Grand potential of free fermions on the bilayer square lattice with two types of bond at T = 1

The infinite bilayer square lattice has sites A and B in each cell (r₁,r₂). With a bare letter meaning cell 0, the bonds of type 1 are the translates of A–A(1,0), A–A(0,1) and A–B; those of type 2 are the translates of B–B(1,0) and B–B(0,1). Spinless fermions hop with the one-particle matrix h, whose elements are −3 on type 1 and −1 on type 2, with site energies 1 on A and −1 on B measured from the chemical potential. With Boltzmann's constant 1, bound W = −T ln 2 − Ω, where Ω is the grand potential per site.

Bounds are rounded outwards (lower ones down, upper ones up), and the gaps between them come from the printed numbers.

Over h's eigenvalues ε, Ω = ⟨ε⟩/2 − T⟨ln 2cosh(ε/2T)⟩. So W is the mean of g(x) = ln cosh((1/2)√x) over the spectrum of x = h². As a sum of T ln(1 + x/ν²) over Matsubara frequencies ν, g has derivatives of alternating sign. The absolute entries of h map the site weights (3, 1) to (42, 14), at most 14 times as much, so x ≤ 196.

Summing the squares in a row of hᵏ gives the diagonal of h²ᵏ.
At A, h²: 5×3² + 1² = 46; h⁴: 46² + 4×18² + 4×12² + 4×9² + 4×6² = 4456; h⁶: 4×315² + 186² + 118² + 8×81² + 4×78² + 4×54² + 4×39² + 8×27² + 4×6² = 545968; h⁸: 4456² + 4×2664² + 4×1656² + 4×1320² + 4×1092² + 4×486² + 8×360² + 16×324² + 192² + 4×120² + 4×108² + 4×96² + 4×81² + 4×48² = 74826964.
At B, h²: 3² + 5×1² = 14; h⁴: 14² + 4×12² + 8×2² + 4×1² = 808; h⁶: 186² + 4×78² + 4×57² + 4×39² + 22² + 8×6² + 12×3² + 4×1² = 78896; h⁸: 4×1320² + 808² + 12×360² + 192² + 4×184² + 4×120² + 4×96² + 4×76² + 4×48² + 8×12² + 4×6² + 12×4² + 4×1² = 9478228.

For k = 0, 1, …, the moments mₖ = ⟨xᵏ⟩ begin 1, 30, 2632, 312432, 42152596, 6121173400, 933841670464. The means of (196 − x)xᵏ begin 166, 3248, 203440, 19084076, 2140735416, 265908315936.

A Gauss, Radau or Lobatto rule replaces the spectrum by a few weighted nodes with the same moments up to order K, fixing none, one or both ends of x's range as nodes. The others are the roots of a polynomial that is orthogonal under the weight which vanishes at those ends. The rule integrates a Hermite interpolant of g, whose remainder has one sign, so rules with a node at 0 give lower bounds and the others upper bounds.
K = 1: Lobatto gives (83/98) g(0) + (15/98) g(196), so W ≥ 0.965.
   Gauss gives g(30), so W ≤ 2.050.
K = 2: Radau gives (433/658) g(0) + (225/658) g(1316/15), so W ≥ 1.364.
   Radau gives 0.9409 g(1624/83) + (433/7322) g(196) ≈ 1.440 + 0.373, so W ≤ 1.813.
K = 3: Lobatto gives 0.5824 g(0) + 0.388826 g(62.6355) + 0.028805 g(196) ≈ 0 + 1.26926 + 0.18167, so W ≥ 1.450.
   Gauss, from the roots of 433x² − 58368x + 611384, gives 0.8342 g(11.45) + 0.1658 g(123.4) ≈ 0.861 + 0.806, so W ≤ 1.667.
K = 4: Radau, from the roots of x² − 180.84x + 5451.5, gives 0.4876 g(0) + 0.41263 g(38.225) + 0.09976 g(142.6) ≈ 0 + 0.9904 + 0.5265, so W ≥ 1.516.
   Radau, from the roots of x² − 107.968x + 886.989, gives 0.78296 g(8.9586) + 0.2016 g(99.01) + 0.01543 g(196) ≈ 0.6673 + 0.8633 + 0.0973, so W ≤ 1.628.

Gaps are relative to the last row's midpoint, W ≈ 1.57, and some odd K are skipped.
K | W ≥ | W ≤ | gap/W
5 | 1.540 | 1.602 | 3.9%
6 | 1.557 | 1.591 | 2.2%
7 | 1.564 | 1.584 | 1.3%
8 | 1.569 | 1.580 | 0.70%
10 | 1.5724 | 1.5763 | 0.25%
12 | 1.5736 | 1.5749 | 0.083%
14 | 1.57399 | 1.57446 | 0.030%
16 | 1.57413 | 1.57431 | 0.011%
18 | 1.574190 | 1.574252 | 0.0039%
20 | 1.574210 | 1.574233 | 0.0015%
These rules and 20 exact moments took 0.2 s. The high-temperature series begins with about 3.750 − 13.71 + 108.5 − 1111 ≈ −1012, with growing terms. Over a range of T, K = 8 gives:
T | W ≥ | W ≤
4 | 0.789470 | 0.789472
2 | 1.20659 | 1.20691
1 | 1.569 | 1.580
1/2 | 1.800 | 1.857
1/4 | 1.921 | 2.025

Now reverse the hopping's sign on the A–B and B–B(1,0) bonds.
At A, h²: 5×3² + 1² = 46; h⁴: 46² + 4×18² + 2×12² + 4×9² + 6×6² = 4240; h⁶: 2×315² + 2×297² + 150² + 118² + 8×81² + 4×54² + 4×48² + 2×39² + 8×27² + 2×21² + 2×12² + 2×6² = 494776.
At B, h²: 3² + 5×1² = 14; h⁴: 14² + 2×12² + 2×6² + 8×2² + 4×1² = 592; h⁶: 150² + 2×57² + 4×48² + 2×39² + 22² + 2×21² + 2×12² + 6×6² + 14×3² + 4×1² = 43256.
The moments become 1, 30, 2416, 269016, 34802548, 4890636520, …, first differing at m₂. With the same K for both models, it takes K = 6 to prove that this lowers Ω, by W ≥ 1.598 against the old bound, W ≤ 1.591.